# Superexchange as a rigorous lower bound: 5 electrons in 4 orbitals of the vinoxy radical with its C2–O bond stretched to 1.90 Å

The vinoxy radical (C₂H₃O, SMILES [CH2]C=O, with its heavy atoms numbered from the left), with its C2–O bond stretched from 1.23 to 1.90 Å. It lies in the xy plane. We keep 5 electrons in 4 atom-centred combinations of ROHF/6-31G orbitals of the doublet, and freeze the other 18. They are 1 = sp(C2→O), 2 = p(O→C2), 3 = p(O), 4 = pz(O). Only the Coulomb integrals (pp|qq) and the larger exchange integrals (pq|pq) are kept, and the mean field of the others is included in h.

H = Σ h_pq E_pq + ½ Σ (pq|rs) (E_pq E_rs − δ_qr E_ps), where E_pq = a†_p↑ a_q↑ + a†_p↓ a_q↓. It is defined by these rounded integrals, in millihartree, with h_pq = h_qp and (pq|rs) = (qp|rs) = (rs|pq). Any others are zero.
h11 = −1774, h22 = −3195, h33 = −3101, h44 = −3127, h12 = −199, h13 = −1, h23 = −1
(11|11) = 695, (11|22) = 377, (11|33) = 322, (11|44) = 322, (22|22) = 835, (22|33) = 718, (22|44) = 728, (33|33) = 782, (33|44) = 714, (44|44) = 804
(23|23) = 48, (24|24) = 48, (34|34) = 39

Proved bounds are rounded outwards, and the gaps between them come from the printed numbers. Means, estimates and other approximate numbers below are rounded one at a time, so a list of them can miss its exact total in the last digit, and one that shows as zero may just be small. The bounds and gains that are used to compare choices come from unrounded coefficients, so a proof with rounded ones can differ from them. Choices that are combined are tuned again together, so their gains do not simply add.

The aim is to bound the lowest energy E of 5 electrons from below, starting from the limit of weak hopping. Write n_p = E_pp, T_pq = E_pq + E_qp and S_p for the spin in orbital p, with numbers in place of subscripts, as in T12.

## Charges, spins and hops

An exchange integral K = (pq|pq) contributes −2K S_p·S_q − ½ K n_p n_q, and also moves a pair between the occupations (n_p, n_q) = (2, 0) and (0, 2) with the amplitude K. Adding K to the energy of each of those two makes that pair hopping a square. Dropping these squares leaves
H ≥ D − 199 T12 − T13 − T23 − 96 S2·S3 − 96 S2·S4 − 78 S3·S4,
where D depends only on the occupations. It is Σ h_pp n_p, plus (pp|pp) for each doubly occupied orbital, plus ((pp|qq) − ½ K) n_p n_q for each p < q, less K where they hold (2, 0) or (0, 2).

Writing the occupations of orbitals 1 to 4 in a row, D is lowest for 1121, where it is −8692. If the hops t T_pq between two singly occupied orbitals lead to occupations that are higher by Δ and Δ′, second-order perturbation theory lowers their singlet by J ≈ 2t²/Δ + 2t²/Δ′. That is Anderson's superexchange, which is an estimate and not a bound.

| hop | t | rise in D | estimated J |
| --- | --- | --- | --- |
| T12 | −199 | 565 (to 2021), 163 (to 0221) | 626.1 |
| T13 | −1 | 550.5 (to 2111) | none |
| T23 | −1 | 23.5 (to 1211) | none |

## A trial state

H is small enough to diagonalize numerically, so we use the ground state to choose the total spin and up to six ways to pair the spins. Start from a spin state Φ with the occupations 1121, creating the electrons in the order of their orbitals. A bracket [pq] means that the spins of p and q are ↑↓ − ↓↑, and any other lone spin is up. Then mix in the hops, with amplitudes that are tuned between 0 and twice the estimate −t/Δ, and rounded:
Φ = 5[12] + [14]
X = 0.31 E12 + 0.63 E21
ψ = (1 + X + X²/2) Φ
Summing exactly over its determinants gives, for the main couplings and hops,
⟨S1·S2⟩ ≈ −0.49, ⟨S2·S4⟩ ≈ 0.06
⟨T12⟩ ≈ 1.78
The hops contribute −353.3 to its energy and the rest of H −8613.8, both rounded up, so E ≤ −8967.1.

## Completing the square on each hop

When orbitals p and q hold two electrons, T_pq connects only their singlet |s⟩ to |20⟩ and |02⟩, each with the amplitude √2. For any α, α′ > 0 take the vectors x = α|20⟩ + √2 t|s⟩ and y = α′|02⟩ + √2 t|s⟩. The nonnegative operator xx†/α + yy†/α′ is then that part of t T_pq, plus α|20⟩⟨20| + α′|02⟩⟨02| + J|s⟩⟨s|. When they hold one or three electrons, T_pq has the eigenvalues ±1, so t T_pq + |t| ≥ 0. Altogether,
t T_pq ≥ −F(n_p, n_q) − J |s⟩⟨s|, with J = 2t²/α + 2t²/α′,
where F(2, 0) = α, F(0, 2) = α′, F = |t| when n_p + n_q is odd, and F = 0 otherwise. On singly occupied orbitals |s⟩⟨s| = ¼ − S_p·S_q.

A larger α gives a smaller J, but it is taken from the energy of the ionic occupations, which mustn't sink below the rest. So α can be about Δ, less |t| for each other hop that the transfer leaves with an odd number of electrons, plus the spin energy that the transfer destroys. Occupations with two transfers limit the sum of two α, and at a fixed sum, Σ t²/α is least with each α in proportion to |t|. These values were tuned numerically, and each J is rounded up. To allow for rounding, the tuning for a proof keeps 1.5 millihartree to spare on all the occupations but those of Φ.

| hop | Σ of the sizes of the other hops at its ends | α | α′ | J |
| --- | --- | --- | --- | --- |
| T12 | 2 | 848 | 449 | 269.8 |
| T13 | 200 | 257 | 2.2 | 1 |
| T23 | 200 | 1.4 | 1.4 | 2.9 |

A hop that has an odd number of electrons in 1121 itself would lose a whole |t| there. But its two values of F need only have a product of at least t², so tune those too:
T13: F(2, 1) = 0.1 and F(1, 2) = 10
T23: F(2, 1) = 17 and F(1, 2) = 0.1

Now H is at least D − Σ F plus spin terms. These are −J/4 for each hop whose orbitals are both singly occupied, and the Heisenberg model
269.8 S1·S2 + S1·S3 − 93.1 S2·S3 − 96 S2·S4 − 78 S3·S4

## Bounding the spins

In 1121 only orbitals 1, 2 and 4 have spins, so concentrate on the couplings among those, and bound each of the others by itself. Each S_p·S_q lies between −¾ and ¼, which gives about −226.4. But a spin can't satisfy all its couplings at once, so split the model into clusters and bound each whole. Three spins with the couplings a, b and c have their lowest doublet at −(a + b + c)/4 − ½ √(a² + b² + c² − ab − bc − ca), because adding (a + b + c)/4 leaves an operator whose square is constant on doublets.

- 269.8 S1·S2 − 96 S2·S4 has a, b, c = 269.8, 0, −96, so the lowest doublet is near −207.7 and the state with all spins up near 43.5. It is at least −207.7.

With −J/4 for each hop between lone spins, summed and rounded down, the spin terms in 1121 are at least −207.7 − 67.5 = −275.2.

## Checking the occupations

An empty or doubly occupied orbital has no spin, so it drops out of its clusters, and what is left of each is bounded in the same way, rounding down. What remains is a classical problem: to find the lowest total among the 16 ways to occupy the orbitals. The closest contenders are these.

| occupations | D − D(1121) | Σ F | spin terms, at least | total |
| --- | --- | --- | --- | --- |
| 1121 | 0 | 10.1 | −275.2 | −285.3 |
| 1112 | 6 | 0 | −295 | −289 |
| 0221 | 163 | 451.2 | 0 | −288.2 |
| 0212 | 179 | 467 | 0 | −288 |
| 2012 | 561 | 849.1 | 0 | −288.1 |
| 2021 | 565 | 849.4 | 0 | −284.4 |

The other 10 have totals of at least −213.1. Hence E ≥ −8692 − 289 = −8981.

The lower bound is at most 13.9 below the upper bound. Evaluating each nonnegative part in ψ shows where that slack lies.

| part | slack |
| --- | --- |
| the squares for T12 | 0.2 |
| the squares for the weaker hops | 7.4 |
| the squares for pair hopping | 3.1 |
| the bounds on the spin terms | 0.1 |
| occupations whose total isn't the lowest | 3.0 |
| rounding of the total and of the rows above | 0.1 |

## Letting α depend on the other orbitals

A transfer can cost much less once other electrons have moved, and a single α has to respect the cheapest case. The least rise in D for each of the main hops between lone spins, first from 1121 and then from any occupations with one electron at each of its ends, is: T12, 163 and 163.

The other orbitals' occupations commute with T_pq, so its squares may depend on them. When they differ from those in 1121, use other values β and β′ in place of α and α′. The singlet then costs 2t²/β + 2t²/β′, and any excess over J, rounded up, becomes F(1, 1).

With everything optimized again and nothing rounded, the bound would be about −8980.5 without any β. From there, using β for one hop would gain (computed, not proved): T12, 0.4. That is too little of the gap of 13.9 to be worth a second proof.

## Result

So −8981.0 ≤ E ≤ −8967.1 is proved for this Hamiltonian. The window is 13.9 millihartree wide. Diagonalizing in floating point gives E ≈ −8967.4, which isn't part of the proof.

# The same method for 5 electrons in 4 orbitals of the chloromethyl radical with its C–H4 bond stretched to 1.80 Å

The chloromethyl radical (CH₂Cl, SMILES [CH2]Cl), with its C–H4 bond stretched from 1.07 to 1.80 Å. We keep 5 electrons in 4 atom-centred combinations of ROHF/cc-pVDZ orbitals of the doublet, and freeze the other 20. They are 1 = sp(C→H4), 2 = s(H4), 3 = p(Cl), 4 = p(C). Only the Coulomb integrals (pp|qq) and the larger exchange integrals (pq|pq) are kept, and the mean field of the others is included in h.

H = Σ h_pq E_pq + ½ Σ (pq|rs) (E_pq E_rs − δ_qr E_ps), where E_pq = a†_p↑ a_q↑ + a†_p↓ a_q↓. It is defined by these rounded integrals, in units of 10 millihartree, with h_pq = h_qp and (pq|rs) = (qp|rs) = (rs|pq). Any others are zero.
h11 = −193, h22 = −146, h33 = −172, h44 = −180, h12 = −15, h34 = −9
(11|11) = 68, (11|22) = 35, (11|33) = 26, (11|44) = 54, (22|22) = 66, (22|33) = 18, (22|44) = 27, (33|33) = 53, (33|44) = 28, (44|44) = 57
(14|14) = 5

The aim is to bound the lowest energy E of 5 electrons from below, starting from the limit of weak hopping.

## Charges, spins and hops

An exchange integral K = (pq|pq) contributes −2K S_p·S_q − ½ K n_p n_q, and also moves a pair between the occupations (n_p, n_q) = (2, 0) and (0, 2) with the amplitude K. Adding K to the energy of each of those two makes that pair hopping a square. Dropping these squares leaves
H ≥ D − 15 T12 − 9 T34 − 10 S1·S4,
where D depends only on the occupations. It is Σ h_pp n_p, plus (pp|pp) for each doubly occupied orbital, plus ((pp|qq) − ½ K) n_p n_q for each p < q, less K where they hold (2, 0) or (0, 2).

Writing the occupations of orbitals 1 to 4 in a row, D is lowest for 1121, where it is −552.5.

| hop | t | rise in D | estimated J |
| --- | --- | --- | --- |
| T12 | −15 | 26.5 (to 2021), 37.5 (to 0221) | 28.98 |
| T34 | −9 | 30.5 (to 1112) | none |

## A trial state

H is small enough to diagonalize numerically, so we use the ground state to choose the total spin and up to six ways to pair the spins. Start from a spin state Φ with the occupations 1121, creating the electrons in the order of their orbitals. A bracket [pq] means that the spins of p and q are ↑↓ − ↓↑, and any other lone spin is up. Then mix in the hops, with amplitudes that are tuned between 0 and twice the estimate −t/Δ, and rounded:
Φ = 5[12] − [14]
X = 0.39 E12 + 0.33 E21 + 0.3 E43
ψ = (1 + X + X²/2) Φ
Summing exactly over its determinants gives, for the main couplings and hops,
⟨S1·S2⟩ ≈ −0.55, ⟨S1·S4⟩ ≈ 0.08
⟨T12⟩ ≈ 1.70, ⟨T34⟩ ≈ 0.48
The hops contribute −29.826 to its energy and the rest of H −543.647, both rounded up, so E ≤ −573.47.

## Completing the square on each hop

These values were tuned numerically, and each J is rounded up.

| hop | Σ of the sizes of the other hops at its ends | α | α′ | J |
| --- | --- | --- | --- | --- |
| T12 | 0 | 46 | 47 | 19.36 |
| T34 | 0 | 10 | 12 | 29.7 |

A hop that has an odd number of electrons in 1121 itself would lose a whole |t| there. But its two values of F need only have a product of at least t², so move most of the cost to the other side:
T34: F(1, 2) = 22 and F(2, 1) = 3.69

Now H is at least D − Σ F plus spin terms. These are −J/4 for each hop whose orbitals are both singly occupied, and the Heisenberg model
19.36 S1·S2 − 10 S1·S4 + 29.7 S3·S4

## Bounding the spins

In 1121 only orbitals 1, 2 and 4 have spins, so concentrate on the couplings among those, and bound each of the others by itself. Each S_p·S_q lies between −¾ and ¼, which gives about −17.02. But a spin can't satisfy all its couplings at once, so split the model into clusters and bound each whole.

- 19.36 S1·S2 − 10 S1·S4 has a, b, c = 19.36, −10, 0, so the lowest doublet is near −15.27 and the state with all spins up near 2.34. It is at least −15.27.

With −J/4 for each hop between lone spins, summed and rounded down, the spin terms in 1121 are at least −15.27 − 4.84 = −20.11.

## Checking the occupations

What remains is a classical problem: to find the lowest total among the 16 ways to occupy the orbitals. The closest contenders are these.

| occupations | D − D(1121) | Σ F | spin terms, at least | total |
| --- | --- | --- | --- | --- |
| 1121 | 0 | 3.69 | −20.11 | −23.8 |
| 2120 | 2.5 | 25 | 0 | −22.5 |
| 2021 | 26.5 | 49.69 | 0 | −23.19 |
| 0212 | 46.5 | 69 | 0 | −22.5 |

The other 12 have totals of at least −13.19. Hence E ≥ −552.5 − 23.8 = −576.3.

The lower bound is at most 2.83 below the upper bound.

| part | slack |
| --- | --- |
| the squares for T12 | 0.24 |
| the squares for T34 | 0.52 |
| the squares for pair hopping | 0.04 |
| the bounds on the spin terms | 0.04 |
| occupations whose total isn't the lowest | 1.99 |

## Letting α depend on the other orbitals

The least rise in D for each of the main hops between lone spins, first from 1121 and then from any occupations with one electron at each of its ends, is: T12, 26.5 and 16.

The other orbitals' occupations commute with T_pq, so its squares may depend on them. When they differ from those in 1121, use other values β and β′ in place of α and α′.

With everything optimized again and nothing rounded, the bound would be about −576.02 without any β. From there, using β for one hop would gain (computed, not proved): T12, 2.25. Do it for T12.

| hop | α | α′ | J | β, β′ and F(1, 1) |
| --- | --- | --- | --- | --- |
| T12 | 45 | 56 | 18.04 | 62, 35, 2.08 |
| T34 | 8.6 | 12 | 32.34 | none |

T34: F(1, 2) = 31 and F(2, 1) = 2.62

The clusters become
- 18.04 S1·S2 − 10 S1·S4 has a, b, c = 18.04, −10, 0, so the lowest doublet is near −14.32 and the state with all spins up near 2.01. It is at least −14.32.

With −J/4 for each hop between lone spins, summed and rounded down, the spin terms in 1121 are at least −14.32 − 4.51 = −18.83.

| occupations | D − D(1121) | Σ F | spin terms, at least | total |
| --- | --- | --- | --- | --- |
| 1121 | 0 | 2.62 | −18.83 | −21.45 |
| 2120 | 2.5 | 23.6 | 0 | −21.1 |
| 2021 | 26.5 | 47.62 | 0 | −21.12 |
| 1112 | 30.5 | 33.08 | −18.04 | −20.62 |
| 0221 | 37.5 | 58.62 | 0 | −21.12 |
| 0212 | 46.5 | 66 | 0 | −19.5 |
| 2012 | 73.5 | 93 | 0 | −19.5 |

The other 9 have totals of at least −12.85. Hence E ≥ −552.5 − 21.45 = −573.95.

The lower bound is at most 0.48 below the upper bound.

| part | slack |
| --- | --- |
| the squares for T12 | 0.18 |
| the squares for T34 | 0.06 |
| the squares for pair hopping | 0.04 |
| the bounds on the spin terms | 0.04 |
| occupations whose total isn't the lowest | 0.15 |
| rounding of the total and of the rows above | 0.01 |

## Result

So −573.95 ≤ E ≤ −573.47 is proved for this Hamiltonian. The window is 0.48 wide (about 4.8 millihartree). Diagonalizing in floating point gives E ≈ −573.64, which isn't part of the proof.

# The same method for one N–H σ bond and one N–N π bond of trans-diazene with its N3–H4 bond stretched to 2.60 Å

trans-diazene (H₂N₂, SMILES [H]/N=N/[H], with its heavy atoms numbered from the left), with its N3–H4 bond stretched from 1.04 to 2.60 Å. Bond lengths in Å: N2–N3 1.23. We keep 4 electrons in 4 atom-centred combinations of RHF/6-31G* orbitals, and freeze the other 12. They are 1 = pz(N2), 2 = pz(N3), 3 = p(N3→H4), 4 = s(H4). Only the Coulomb integrals (pp|qq) and the larger exchange integrals (pq|pq) are kept, and the mean field of the others is included in h.

H = Σ h_pq E_pq + ½ Σ (pq|rs) (E_pq E_rs − δ_qr E_ps), where E_pq = a†_p↑ a_q↑ + a†_p↓ a_q↓. It is defined by these rounded integrals, in millihartree, with h_pq = h_qp and (pq|rs) = (qp|rs) = (rs|pq). Any others are zero.
h11 = −1538, h22 = −1739, h33 = −1668, h44 = −1088, h12 = −165, h34 = −62
(11|11) = 725, (11|22) = 379, (11|33) = 378, (11|44) = 194, (22|22) = 734, (22|33) = 623, (22|44) = 213, (33|33) = 658, (33|44) = 231, (44|44) = 565
(23|23) = 34

The aim is to bound the lowest energy E of 4 electrons from below, starting from the limit of weak hopping.

## Charges, spins and hops

An exchange integral K = (pq|pq) contributes −2K S_p·S_q − ½ K n_p n_q, and also moves a pair between the occupations (n_p, n_q) = (2, 0) and (0, 2) with the amplitude K. Adding K to the energy of each of those two makes that pair hopping a square. Dropping these squares leaves
H ≥ D − 165 T12 − 62 T34 − 68 S2·S3,
where D depends only on the occupations. It is Σ h_pp n_p, plus (pp|pp) for each doubly occupied orbital, plus ((pp|qq) − ½ K) n_p n_q for each p < q, less K where they hold (2, 0) or (0, 2).

Writing the occupations of orbitals 1 to 4 in a row, D is lowest for 1111, where it is −4032.

| hop | t | rise in D | estimated J |
| --- | --- | --- | --- |
| T12 | −165 | 300 (to 2011), 401 (to 0211) | 317.3 |
| T34 | −62 | 424 (to 1120), 337 (to 1102) | 40.9 |

## A trial state

H is small enough to diagonalize numerically, so we use the ground state to choose the total spin and up to six ways to pair the spins. Start from a spin state Φ with the occupations 1111, creating the electrons in the order of their orbitals. A bracket [pq] means that the spins of p and q are ↑↓ − ↓↑. Then mix in the hops, with amplitudes that are tuned between 0 and twice the estimate −t/Δ, and rounded:
Φ = 5[12][34] + [13][24]
X = 0.42 E12 + 0.35 E21 + 0.16 E34 + 0.19 E43
ψ = (1 + X + X²/2) Φ
Summing exactly over its determinants gives, for the main couplings and hops,
⟨S1·S2⟩ ≈ −0.55, ⟨S2·S3⟩ ≈ 0.06, ⟨S3·S4⟩ ≈ −0.68
⟨T12⟩ ≈ 1.71, ⟨T34⟩ ≈ 1.03
The hops contribute −346.75 to its energy and the rest of H −3922.18, both rounded up, so E ≤ −4268.9.

## Completing the square on each hop

These values were tuned numerically, and each J is rounded up.

| hop | Σ of the sizes of the other hops at its ends | α | α′ | J |
| --- | --- | --- | --- | --- |
| T12 | 0 | 507 | 553 | 205.9 |
| T34 | 0 | 247 | 215 | 66.9 |

Now H is at least D − Σ F plus spin terms. These are −J/4 for each hop whose orbitals are both singly occupied, and the Heisenberg model
205.9 S1·S2 − 68 S2·S3 + 66.9 S3·S4

## Bounding the spins

Each S_p·S_q lies between −¾ and ¼, which gives about −221.6. But a spin can't satisfy all its couplings at once, so split the model into clusters and bound each whole. The formula for three spins also gives the lowest singlet of four spins, with a, b, c = J12 + J34, J13 + J24, J14 + J23 in terms of their couplings. Every level of four spins that isn't a singlet appears among the four states with one spin down.

- 205.9 S1·S2 − 68 S2·S3 + 66.9 S3·S4 has a, b, c = 272.8, 0, −68, so the lowest singlet is near −207.4, the lowest state with one spin down near −141.7 and the state with all spins up near 51.2. It is at least −207.5.

With −J/4 for each hop between lone spins, summed and rounded down, the spin terms in 1111 are at least −207.5 − 68.2 = −275.7.

## Checking the occupations

What remains is a classical problem: to find the lowest total among the 19 ways to occupy the orbitals. The closest contenders are these.

| occupations | D − D(1111) | Σ F | spin terms, at least | total |
| --- | --- | --- | --- | --- |
| 1111 | 0 | 0 | −275.7 | −275.7 |
| 2011 | 300 | 507 | −67 | −274 |
| 2020 | 481 | 754 | 0 | −273 |
| 0202 | 495 | 768 | 0 | −273 |

The other 15 have totals of at least −221. Hence E ≥ −4032 − 275.7 = −4307.7.

The lower bound is at most 38.8 below the upper bound.

| part | slack |
| --- | --- |
| the squares for T12 | 2.0 |
| the squares for T34 | 14.4 |
| the squares for pair hopping | 0.5 |
| the bounds on the spin terms | 0.2 |
| occupations whose total isn't the lowest | 21.7 |

## Letting α depend on the other orbitals

The least rise in D for each of the main hops between lone spins, first from 1111 and then from any occupations with one electron at each of its ends, is: T12, 300 and 57; T34, 337 and 94.

The other orbitals' occupations commute with T_pq, so its squares may depend on them. When they differ from those in 1111, use other values β and β′ in place of α and α′.

With everything optimized again and nothing rounded, the bound would be about −4306.9 without any β. From there, using β for one hop would gain (computed, not proved): T12, 27.6; T34, 25.4. Doing it for all of these would gain 28.9. A hop can help with others though not alone, so start from all of them, and leave out each in turn, smallest gain first, if nine tenths of that total remains. Do it for T12.

| hop | α | α′ | J | β, β′ and F(1, 1) |
| --- | --- | --- | --- | --- |
| T12 | 500 | 601 | 199.5 | 340, 441, 84.2 |
| T34 | 386 | 299 | 45.7 | none |

The clusters become
- 199.5 S1·S2 − 68 S2·S3 + 45.7 S3·S4 has a, b, c = 245.2, 0, −68, so the lowest singlet is near −187.0, the lowest state with one spin down near −142.2 and the state with all spins up near 44.3. It is at least −187.

With −J/4 for each hop between lone spins, summed and rounded down, the spin terms in 1111 are at least −187 − 61.3 = −248.3.

| occupations | D − D(1111) | Σ F | spin terms, at least | total |
| --- | --- | --- | --- | --- |
| 1111 | 0 | 0 | −248.3 | −248.3 |
| 1201 | 6 | 227 | 0 | −221 |
| 2011 | 300 | 500 | −45.8 | −245.8 |
| 1102 | 337 | 383.2 | −199.6 | −245.8 |
| 0211 | 401 | 601 | −45.8 | −245.8 |
| 1120 | 424 | 470.2 | −199.6 | −245.8 |
| 2020 | 481 | 726 | 0 | −245 |
| 0202 | 495 | 740 | 0 | −245 |

The other 11 have totals of at least −121. Hence E ≥ −4032 − 248.3 = −4280.3.

The lower bound is at most 11.4 below the upper bound.

| part | slack |
| --- | --- |
| the squares for T12 | 0.7 |
| the squares for T34 | 2.9 |
| the squares for pair hopping | 0.5 |
| the bounds on the spin terms | 0.1 |
| occupations whose total isn't the lowest | 7.2 |

## Result

So −4280.3 ≤ E ≤ −4268.9 is proved for this Hamiltonian. The window is 11.4 millihartree wide. Diagonalizing in floating point gives E ≈ −4271.9, which isn't part of the proof.

# The same method for 8 electrons in 6 orbitals of acrylamide with the three bonds at C3 each 32° out of plane

Acrylamide (C₃H₅NO, SMILES C=CC(N)=O, with its heavy atoms numbered from the left), with the three bonds at C3 each 32° out of plane. Bond lengths in Å: C1–C2 1.32; C3–O 1.21. We keep 8 electrons in 6 atom-centred combinations of RHF/6-31G* orbitals, and freeze the other 30. They are 1 = sp(O), 2 = sp(C3), 3 = p(O), 4 = p′(O), 5 = p(C1), 6 = p(C2). Only the Coulomb integrals (pp|qq) and the larger exchange integrals (pq|pq) are kept, and the mean field of the others is included in h.

H = Σ h_pq E_pq + ½ Σ (pq|rs) (E_pq E_rs − δ_qr E_ps), where E_pq = a†_p↑ a_q↑ + a†_p↓ a_q↓. It is defined by these rounded integrals, in units of 5 millihartree, with h_pq = h_qp and (pq|rs) = (qp|rs) = (rs|pq). Any others are zero.
h11 = −910, h22 = −523, h33 = −832, h44 = −835, h55 = −385, h66 = −445, h12 = 1, h13 = −2, h15 = −4, h16 = −1, h23 = 38, h24 = 1, h25 = −1, h26 = 10, h34 = −1, h35 = −4, h36 = −11, h45 = −1, h46 = 4, h56 = −31
(11|11) = 175, (11|22) = 64, (11|33) = 144, (11|44) = 144, (11|55) = 40, (11|66) = 46, (22|22) = 130, (22|33) = 74, (22|44) = 73, (22|55) = 39, (22|66) = 58, (33|33) = 154, (33|44) = 139, (33|55) = 42, (33|66) = 53, (44|44) = 154, (44|55) = 42, (44|66) = 50, (55|55) = 120, (55|66) = 68, (66|66) = 126
(13|13) = 21, (14|14) = 21, (34|34) = 8

The aim is to bound the lowest energy E of 8 electrons from below, starting from the limit of weak hopping.

## Charges, spins and hops

An exchange integral K = (pq|pq) contributes −2K S_p·S_q − ½ K n_p n_q, and also moves a pair between the occupations (n_p, n_q) = (2, 0) and (0, 2) with the amplitude K. Adding K to the energy of each of those two makes that pair hopping a square. Dropping these squares leaves
H ≥ D + T12 − 2 T13 − 4 T15 − T16 + 38 T23 + T24 − T25 + 10 T26 − T34 − 4 T35 − 11 T36 − T45 + 4 T46 − 31 T56 − 42 S1·S3 − 42 S1·S4 − 16 S3·S4,
where D depends only on the occupations. It is Σ h_pp n_p, plus (pp|pp) for each doubly occupied orbital, plus ((pp|qq) − ½ K) n_p n_q for each p < q, less K where they hold (2, 0) or (0, 2).

Writing the occupations of orbitals 1 to 6 in a row, D is lowest for 211211, where it is −3311.

| hop | t | rise in D | estimated J |
| --- | --- | --- | --- |
| T12 | 1 | 172.5 (to 121211) | none |
| T13 | −2 | 79 (to 112211) | none |
| T15 | −4 | 192.5 (to 111221) | none |
| T16 | −1 | 190.5 (to 111212) | none |
| T23 | 38 | 75 (to 220211), 32 (to 202211) | 128.76 |
| T24 | 1 | 93 (to 221111) | none |
| T25 | −1 | 85 (to 221201), 87 (to 201221) | 0.05 |
| T26 | 10 | 68 (to 221210), 72 (to 201212) | 5.72 |
| T34 | −1 | 7 (to 212111) | none |
| T35 | −4 | 58 (to 212201), 103 (to 210221) | 0.86 |
| T36 | −11 | 49 (to 212210), 96 (to 210212) | 7.46 |
| T45 | −1 | 120 (to 211121) | none |
| T46 | 4 | 116 (to 211112) | none |
| T56 | −31 | 54 (to 211220), 56 (to 211202) | 69.91 |

## A trial state

H is small enough to diagonalize numerically, so we use the ground state to choose the total spin and up to six ways to pair the spins. Start from a spin state Φ with the occupations 211211, creating the electrons in the order of their orbitals. A bracket [pq] means that the spins of p and q are ↑↓ − ↓↑. Then mix in the hops, with amplitudes that are tuned between 0 and twice the estimate −t/Δ, and rounded:
Φ = [23][56]
X = 0.01 E31 + 0.02 E51 − 0.27 E23 − 0.58 E32 + 0.02 E52 − 0.17 E62 + 0.1 E35 + 0.07 E63 + 0.02 E54 − 0.04 E64 + 0.38 E56 + 0.38 E65
ψ = (1 + X + X²/2) Φ
Summing exactly over its determinants gives, for the main couplings and hops,
⟨S2·S3⟩ ≈ −0.53, ⟨S5·S6⟩ ≈ −0.57
⟨T23⟩ ≈ −1.66, ⟨T26⟩ ≈ −0.09, ⟨T36⟩ ≈ 0.18, ⟨T56⟩ ≈ 1.64
The hops contribute −117.264 to its energy and the rest of H −3284.249, both rounded up, so E ≤ −3401.51.

## Completing the square on each hop

These values were tuned numerically, and each J is rounded up.

| hop | Σ of the sizes of the other hops at its ends | α | α′ | J |
| --- | --- | --- | --- | --- |
| T12 | 57 | 0.2 | 23 | 10.09 |
| T13 | 60 | 0.08 | 6.4 | 101.25 |
| T15 | 41 | 0.65 | 60 | 49.77 |
| T16 | 63 | 0.15 | 14 | 13.48 |
| T23 | 31 | 120 | 76 | 62.07 |
| T24 | 56 | 42 | 0.67 | 3.04 |
| T25 | 90 | 4.4 | 21 | 0.55 |
| T26 | 88 | 25 | 26 | 15.7 |
| T34 | 61 | 1.7 | 0.04 | 51.18 |
| T35 | 89 | 8.5 | 9.3 | 7.21 |
| T36 | 91 | 29 | 46 | 13.61 |
| T45 | 46 | 0.69 | 63 | 2.94 |
| T46 | 56 | 2.7 | 136 | 12.09 |
| T56 | 36 | 81 | 84 | 46.61 |

A hop that has an odd number of electrons in 211211 itself would lose a whole |t| there. But its two values of F need only have a product of at least t², so move most of the cost to the other side:
T12: F(1, 2) = 52 and F(2, 1) = 0.02
T13: F(1, 2) = 19 and F(2, 1) = 0.22
T15: F(1, 2) = 53 and F(2, 1) = 0.31
T16: F(1, 2) = 56 and F(2, 1) = 0.02
T24: F(2, 1) = 49 and F(1, 2) = 0.03
T34: F(2, 1) = 2.9 and F(1, 2) = 0.35
T45: F(1, 2) = 6.6 and F(2, 1) = 0.16
T46: F(1, 2) = 34 and F(2, 1) = 0.48

Now H is at least D − Σ F plus spin terms. These are −J/4 for each hop whose orbitals are both singly occupied, and the Heisenberg model
10.09 S1·S2 + 59.25 S1·S3 − 42 S1·S4 + 49.77 S1·S5 + 13.48 S1·S6 + 62.07 S2·S3 + 3.04 S2·S4 + 0.55 S2·S5 + 15.7 S2·S6 + 35.18 S3·S4 + 7.21 S3·S5 + 13.61 S3·S6 + 2.94 S4·S5 + 12.09 S4·S6 + 46.61 S5·S6

## Bounding the spins

In 211211 only orbitals 2, 3, 5 and 6 have spins, so concentrate on the couplings among those, and bound each of the others by itself. Each S_p·S_q lies between −¾ and ¼, which gives about −109.31. But a spin can't satisfy all its couplings at once, so split the model into clusters and bound each whole.

- 62.07 S2·S3 + 0.55 S2·S5 + 15.7 S2·S6 + 7.21 S3·S5 + 13.61 S3·S6 + 46.61 S5·S6 has a, b, c = 108.68, 14.16, 22.91, so the lowest singlet is near −81.67, the lowest state with one spin down near −35.21 and the state with all spins up near 36.44. It is at least −81.67.

With −J/4 for each hop between lone spins, summed and rounded down, the spin terms in 211211 are at least −81.67 − 36.44 = −118.11.

## Checking the occupations

What remains is a classical problem: to find the lowest total among the 90 ways to occupy the orbitals. The closest contenders are these.

| occupations | D − D(211211) | Σ F | spin terms, at least | total |
| --- | --- | --- | --- | --- |
| 211211 | 0 | 1.59 | −118.11 | −119.7 |
| 212111 | 7 | 56.25 | −69.85 | −119.1 |
| 202211 | 32 | 103.84 | −46.62 | −118.46 |
| 211220 | 54 | 110.47 | −62.08 | −118.55 |
| 211202 | 56 | 111.96 | −62.08 | −118.04 |
| 212120 | 58 | 172.67 | −3.04 | −117.71 |
| 220211 | 75 | 147.09 | −46.62 | −118.71 |
| 112211 | 79 | 72.67 | −125.11 | −118.78 |
| 221120 | 136 | 218.97 | −39.19 | −122.16 |
| 121220 | 213.5 | 268.05 | −69.76 | −124.31 |

The other 80 have totals of at least −117.27. Hence E ≥ −3311 − 124.31 = −3435.31.

The lower bound is at most 33.80 below the upper bound.

| part | slack |
| --- | --- |
| the squares for T23 | 4.94 |
| the squares for T26 | 6.02 |
| the squares for T36 | 5.27 |
| the squares for T56 | 3.74 |
| the squares for the weaker hops | 5.80 |
| the squares for pair hopping | 1.56 |
| the bounds on the spin terms | 0.13 |
| occupations whose total isn't the lowest | 6.34 |

## Letting α depend on the other orbitals

The least rise in D for each of the main hops between lone spins, first from 211211 and then from any occupations with one electron at each of its ends, is: T23, 32 and −130; T25, 85 and 43; T26, 68 and 14; T35, 58 and −130; T36, 49 and −157; T56, 54 and 36.

The other orbitals' occupations commute with T_pq, so its squares may depend on them. When they differ from those in 211211, use other values β and β′ in place of α and α′.

With everything optimized again and nothing rounded, the bound would be about −3429.65 without any β. From there, using β for one hop would gain (computed, not proved): T23, 0.13; T25, 0.01; T26, 0.22; T35, 0.73; T36, 0.59; T56, 0.00. Doing it for all of these would gain 1.27. That is too little of the gap of 33.80 to be worth a second proof.

## Result

So −3435.31 ≤ E ≤ −3401.51 is proved for this Hamiltonian. The window is 33.80 wide (about 169 millihartree). Diagonalizing in floating point gives E ≈ −3405.74, which isn't part of the proof.